A four-state model of the C1–C2 spin correlation in [CH₂CHCHCHCHCH₂]⁻, bounded by hand

C₆H₈⁻ is the planar all-trans zigzag CH₂–CH–CH–CH–CH–CH₂, numbered 1 to 6 in that order. Its chain bonds lie in the yz plane at ±30° to +y, with the even atoms towards +z, and all its angles are 120°. Its bonds, and their symmetric copies, are C1–C2 = 1.40, C2–C3 = 1.42, C3–C4 = 1.42 and C–H = 1.09 Å. Take the Coulomb Hamiltonian Ĥ of 7 π electrons (38 more are frozen) in 6 orbitals: π₁² π₂² π₃² π₄¹ of Hartree–Fock (ROHF) in cc-pVDZ, and the 2 virtual π combinations closest to the STO-3G space. A is the C1–C2 spin correlation, the scalar product of the π spins on the two atoms, averaged over its C₂h images. Atomic orbitals are the valence STO-3G functions, projected on the active orbitals and Löwdin-orthogonalized.

Keep only the ROHF determinant Φ and the normalized parts π₃ → π₅ of ĤΦ, π₄ → π₆ of AΦ and π₂ π₃ → π₄ π₅ of ĤΦ. In that order, rounding defines a finite model. With rows separated by semicolons, the energy above Φ's, in 0.01 Eh, is
H = [0, 5, 0, 6; 5, 44, 8, 6; 0, 8, 32, 0; 6, 6, 0, 67],
and A = −0.2162 + 0.01B, with
B = [0, 0, 9, 6; 0, 12, −2, 2; 9, −2, 0, 0; 6, 2, 0, 19].
Enclose ⟨B⟩ in the lowest eigenvector ψ of H, whose eigenvalue is E₀. Bounds are rounded outwards.

The bounds on s² and 2sΔ, and the second proof's energy U, are rounded up before they are used. Widths and the percentage come from the printed numbers.

Without its first row and column, H has Gershgorin discs that start at 44 − 8 − 6 = 30, 32 − 8 = 24 and 67 − 6 = 61. By interlacing, its second eigenvalue is at least β = 24. The discs of B give −15 ≤ B ≤ 27. A trial vector with mean energy U and variance σ² is within an angle of ψ whose sine s obeys s² ≤ σ²/(σ² + (β − U)²). If B has mean b and variance Δ² in it, splitting ψ along and across it gives b − 2sΔ − s²(b + 15) ≤ ⟨B⟩ ≤ b + 2sΔ + s²(27 − b).

Φ itself has U = b = 0, σ² = 5² + 6² = 61 and Δ² = 9² + 6² = 117. So s² ≤ 61/(61 + 24²) ≈ 0.0958, 2sΔ ≤ 6.70, and ⟨B⟩ lies in [−9, 10].

First-order perturbation theory gives (1, −5/44, 0/32, −6/67), and 20 times that rounds to v = (20, −2, 0, −2). Then v·v = 408, Hv = (−22, 0, −16, −26) and Bv = (−12, −28, 184, 78), so U = −388/408 ≈ −0.95098, σ² = 1416/408 − U² ≈ 2.5662, b = −340/408 ≈ −0.833 and Δ² = 40868/408 − b² ≈ 99.47. So s² ≤ 2.5662/(2.5662 + 24.951²) ≈ 0.00411, 2sΔ ≤ 1.28, and ⟨B⟩ lies in [−2.2, 0.6].

Correcting each entry but the first by its residual over H_ii − U gives (20, −2 + 1.9/45, 16/33, −2 + 27.9/68), and 5 times that rounds to v = (100, −10, 2, −8). Then v·v = 10168, Hv = (−98, 28, −16, 4) and Bv = (−30, −140, 920, 428), so U = −10144/10168 ≈ −0.9976397, σ² = 10660/10168 − U² ≈ 0.053102, b = −3184/10168 ≈ −0.313 and Δ² = 1050084/10168 − b² ≈ 103.2. So s² ≤ 0.053102/(0.053102 + 24.998²) ≈ 8.50×10⁻⁵, 2sΔ ≤ 0.188, and ⟨B⟩ lies in [−0.51, −0.12].

A second proof needs no gap. If H + λB − L is positive, its mean in ψ gives λ⟨B⟩ ≥ L − E₀ ≥ L − U, with U = −0.9976 from the last v. Each L is just under the lowest eigenvalue of H + λB, found numerically, at the best of 12 round λ of each sign. For λ = 0.02 and L = −1.0045 that matrix is [1.0045, 5, 0.18, 6.12; 5, 45.2445, 7.96, 6.04; 0.18, 7.96, 33.0045, 0; 6.12, 6.04, 0, 68.3845]. Eliminating from the last row up, exactly but shown rounded, leaves [0.4568, 4.45946, 0.18; 4.45946, 44.71102, 7.96; 0.18, 7.96, 33.0045], then [0.45582, 4.41604; 4.41604, 42.79124], and finally 0.45582 − 4.41604²/42.79124 ≈ 8×10⁻⁵. All pivots are positive, so ⟨B⟩ ≥ (−1.0045 + 0.9976)/0.02 = −0.345.

For λ = −0.02 and L = −0.9969 that matrix is [0.9969, 5, −0.18, 5.88; 5, 44.7569, 8.04, 5.96; −0.18, 8.04, 32.9969, 0; 5.88, 5.96, 0, 67.6169]. Eliminating from the last row up, exactly but shown rounded, leaves [0.48557, 4.48172, −0.18; 4.48172, 44.23156, 8.04; −0.18, 8.04, 32.9969], then [0.48459, 4.52557; 4.52557, 42.27254], and finally 0.48459 − 4.52557²/42.27254 ≈ 0.0001. All pivots are positive, so ⟨B⟩ ≤ (−0.9969 + 0.9976)/(−0.02) = −0.035.

The second proof's interval is 1.3 times narrower than the first proof's best. Together they put ⟨B⟩ in [−0.345, −0.12], and this model's ⟨A⟩ in [−0.21965, −0.2174]. Diagonalization (uncertified) gives E₀ = −0.9993, a second eigenvalue of 27.9 against β = 24, and ⟨B⟩ = −0.190, of whose size the width is 118%. With all ²Bg states of these orbitals, ⟨A⟩ would be −0.281; the bounds cover neither the truncation nor the rounding.